Free energy of the spin-½ Ising ferromagnet in a tilted field on the hyperkagome lattice at T = 2

The infinite hyperkagome lattice has sites A to F in each cell (x,y,z). The bonds are A–B(1,0,0), A–C, A–D, A–F(0,0,−1), B–C, B–E, B–F(−1,0,−1), C–D, C–E, D–E(0,−1,0), D–F, E–F(0,1,0) and their translates, where a bare letter means cell 0. Each site has Pauli matrices X, Y, Z, and H is the sum of −ZᵢZⱼ over bonds and −Xᵢ − 2 Zᵢ over sites. Bound f = −T ln tr e^(−H/T) per site.

Bounds are rounded outwards (lower ones down, upper ones up). Gaps and their scale Δ come from the printed numbers, and Δ is rounded up.

Cover the lattice with copies of a tile of N sites. The product of their Gibbs states gives Nf ≤ −T ln tr e^(−H_tile/T) + ⟨cut bonds⟩ (Gibbs–Bogoliubov). For a lower bound, put bonds related by H's symmetries in one class, and divide each coupling in the tile by the share of its class that the tiles keep. H is then the mean of that tiling's symmetric images, and as f is concave in H, Nf is at least the scaled tile's free energy.

The tile 1 = A, 2 = B, 3 = C, 4 = D, 5 = E, 6 = F has the trace e^(9.86) + e^(6.73) + e^(5.87) + e^(5.79) + e^(5.76) + … ≈ 21359, and the cut bonds add −4.1733, so f ≤ −4.0186. Scaling 1–3, 2–3, 1–4, 3–4, 2–5, 3–5, 4–6 by 12/7 makes the trace e^(12.2675) + e^(8.45) + e^(6.91) + e^(6.80) + e^(6.76) + … ≈ 220736, so f ≥ −4.1016.

Now order the sites by z, then y, then x, then letter. Give each a shield, a few earlier sites, and let h be its bonds to earlier sites plus its field. By strong subadditivity, f is at least the mean over sites of ⟨h⟩ − T[S(site and shield) − S(shield)]. Each term alone is at least −T ln λmax(R), where R is e^(−h/T) traced over the site.
A has the earlier neighbour F(0,0,−1), and R has eigenvalues 2.521, 5.066. Its shield then grows by E(0,−1,0), A(−1,0,0).
B has the earlier neighbours A(−1,0,0), F(−1,0,−1), and R has eigenvalues 2.255, 3.386 (×2), 7.985. Its shield then grows by A.
C has the earlier neighbours B, A, and R has eigenvalues 2.255, 3.386 (×2), 7.985. Its shield then grows by E(0,−1,0).
D has the earlier neighbours C, A, E(0,−1,0), and R has eigenvalues 2.521 (×4), 5.066 (×3), 12.88.
E has the earlier neighbours C, B, and R has eigenvalues 2.255, 3.386 (×2), 7.985. Its shield then grows by F(0,1,−1).
F has the earlier neighbours D, E(0,−1,0), and R has eigenvalues 2.255, 3.386 (×2), 7.985. Its shield then grows by F(−1,0,0).
So −(1/3) ln(5.066 × 7.985 × 7.985 × 12.88 × 7.985 × 7.985) gives f ≥ −4.17. The Markov entropy decomposition instead minimizes that mean over density matrices that agree wherever their images under H's symmetries overlap, with shields grown to k sites. Its gap to the best tiling's f ≤ −4.0186 is given relative to Δ = 2.71, the most that the best lower bound lets f lie below −T ln 2.
k | unknown averages | f ≥ | gap/Δ | time
1 | 95 | −4.0885 | 2.6% | 0.5 s
2 | 114 | −4.0885 | 2.6% | 0.3 s
3 | 531 | −4.0884 | 2.6% | 2 s

These are some uncertified averages in the density matrices that attain those bounds, with a dash where none of them holds the sites.
average | k = 1 | k = 2 | k = 3
⟨ZZ⟩ on A, B(1,0,0) | 0.962 | 0.962 | 0.962
⟨X⟩ on A | 0.166 | 0.166 | 0.166
⟨Z⟩ on A | 0.980 | 0.980 | 0.981
⟨ZZ⟩ on A, E(0,−1,0) | 0.963 | 0.962 | 0.962
⟨ZZ⟩ on F(0,0,−1), E(0,−1,0) | – | 0.968 | 0.962
⟨ZZ⟩ on B, A | 0.970 | 0.971 | 0.962

For comparison, the high-temperature series −T ln 2 − (7/2)T⁻¹ − (26/3)T⁻² − (253/12)T⁻³ is no bound. It is set beside the bounds on f here.
T | k = 2 ≥ | tiles ≤ | series
8 | −6.186 | −6.092 | −6.159
4 | −4.328 | −4.168 | −4.519
2 | −4.089 | −4.018 | −7.938
1 | −4.084 | −4.058 | −33.943
1/2 | −4.084 | −4.060 | −210.680